Barta bounds for the 2pσ level of BeLi⁶⁺ at R = 2

An electron in ℝ³ has H = −½Δ − 4/r_A − 3/r_B in atomic units, with A and B fixed 2 apart. With ξ = (r_A+r_B)/2 and η = (r_B−r_A)/2, 2pσ is f(ξ)g(η), where f has no node and g has one node. We enclose its energy E without any integral.

Bounds are rounded outwards (lower ones down, upper ones up). Gaps come from the printed bounds.

For E = −(1/2)p², 2r_Ar_B(H−E) acts on fg as the sum of
X = −(ξ²−1)∂² − 2ξ∂ + p²(ξ²−1) − 14ξ and Y = −(1−η²)∂² + 2η∂ + p²(1−η²) − 2η.
X's lowest eigenvalue α and Y's second β grow with p and cancel at 2pσ, so α + β ≥ 0 at some p proves E ≥ −(1/2)p². Barta's inequality, applied between the nodes, keeps them within the ranges of Xf/f and Yg/g for trial functions with the right numbers of nodes. These ratios have poles unless Xf and Yg vanish at the nodes.

From below, take p = 3.625, t = (ξ−1)/(ξ+1) in [0,1), and f = (ξ+1)^(0.932) e^(−3.625ξ)h(t). Then Xf/f has the term (7.25×1.932 − 14)ξ ≥ 0.007, and the rest is −7.689 − 0.8686t − [t(1−t)²h″ + (1 − 14.636t − 0.864t²)h′]/h. Put h = exp(∫v dt) with v = 0.059. That makes the rest
−7.748 − 0.0086t + 0.0579t² − 0.0035t³,
whose turning and end values are −7.7480 at t = 0, −7.7483 at 0.07 and −7.7021 at 1. Adding the ξ term's 0.007, α ≥ −7.742.
Put g = (η−0.787)exp(∫v dη) with v = ℓ + (η−0.787)(3.444 + 0.993η), where ℓ ≈ 2.0676 has the least degree that makes Yg vanish at 0.787. Then Yg/g = 13.1406 − 2η − 13.1406η² − (1−η²)(3.0757 − 1.4370η + 5.8123η² + 5.2877η³ + 0.9860η⁴) + 2η(−0.6428 + 2.6625η + 0.993η²) − (1.6336 − 2.1492η − 6.888η² − 1.986η³), the last bracket coming from differentiating the factor (η−0.787). That is
8.4313 + 0.3006η − 3.6642η² − 2.7527η³ + 4.8263η⁴ + 5.2877η⁵ + 0.9860η⁶,
whose turning and end values are 7.7438 at η = −1, 7.7677 at −0.90, 7.7536 at −0.74, 8.4373 at 0.04, 7.7633 at 0.56 and 13.4151 at 1. So β ≥ 7.743, α + β ≥ 0.001, and E ≥ −(1/2)(3.625)² ≥ −6.571. Here and below, coefficients are shown rounded, but each step and value uses the exact ones.

From above, take p = 3.605, and f = (ξ+1)^(0.941) e^(−3.605ξ)h(t). Then Xf/f has the term (7.21×1.941 − 14)ξ ≤ −0.00539, and the rest is −7.7256 − 0.8855t − [t(1−t)²h″ + (1 − 14.538t − 0.882t²)h′]/h. Put h = exp(∫v dt) with v = 0.058. That makes the rest
−7.7836 − 0.0456t + 0.0579t² − 0.0034t³,
whose turning and end values are −7.7836 at t = 0, −7.7928 at 0.41 and −7.7747 at 1. Adding the ξ term's −0.00539, α ≤ −7.780.
Put g = (η−0.59)exp(∫v dη) with v = ℓ + (η−0.59)(2.795 + 0.815η), where ℓ ≈ 0.9050 has the least degree that makes Yg vanish at 0.59. Then Yg/g = 12.9960 − 2η − 12.9960η² − (1−η²)(2.8677 − 1.8135η + 4.1426η² + 3.7721η³ + 0.6642η⁴) + 2η(−0.7440 + 2.3142η + 0.815η²) − (2.5220 − 0.1801η − 5.59η² − 1.63η³)
= 7.6063 − 1.4944η − 4.0526η² − 2.3255η³ + 3.4783η⁴ + 3.7721η⁵ + 0.6642η⁶,
whose turning and end values are 7.7442 at η = −1, 7.7719 at −0.89, 7.7347 at −0.59, 7.7735 at −0.27, 5.3185 at 0.72 and 7.6483 at 1. So β ≤ 7.774, α + β ≤ −0.006, and E ≤ −(1/2)(3.605)² ≤ −6.498.

At p = 3.625, α's floor −7.742 becomes −8.56 without the coefficient 0.059. At p = 3.625, β's floor 7.743 becomes 6.40 with the node 0.787 at 0.737, 6.50 with the node 0.787 at 0.837, −4.57 without the coefficient 3.444 and 4.31 without the coefficient 0.993. Without (ξ+1)^(0.932), Xf/f would fall like −6.75ξ and give no bound.

Tuning p, the nodes and the polynomials in the two exponents, of the listed degrees in t and η, gives these bounds on E. It starts from a fit to the finite-difference results below. The slack is how far the floors lie under α and β at the true p.
degrees | lower | upper | gap/(−E) | slack under α, β | time
0, 1 | −17.5 | −3.9 | 208% | 0.8, 5 | 60 ms
0, 2 | −7.34 | −6.02 | 20% | 0.8, 0.3 | 90 ms
1, 3 | −6.564 | −6.510 | 0.83% | 0.0002, 0.04 | 70 ms
1, 4 | −6.565 | −6.515 | 0.77% | 0.0002, 0.05 | 0.3 s
2, 5 | −6.536 | −6.524 | 0.18% | 1×10⁻⁵, 0.008 | 0.2 s
3, 7 | −6.5309 | −6.5281 | 0.043% | <10⁻⁶, 0.002 | 0.1 s
4, 9 | −6.52954 | −6.52894 | 0.0092% | <10⁻⁶, 0.0002 | 0.2 s

Finite differences, uncertified, give E ≈ −6.52923 and α = −β ≈ −7.770, with g vanishing at η ≈ 0.666.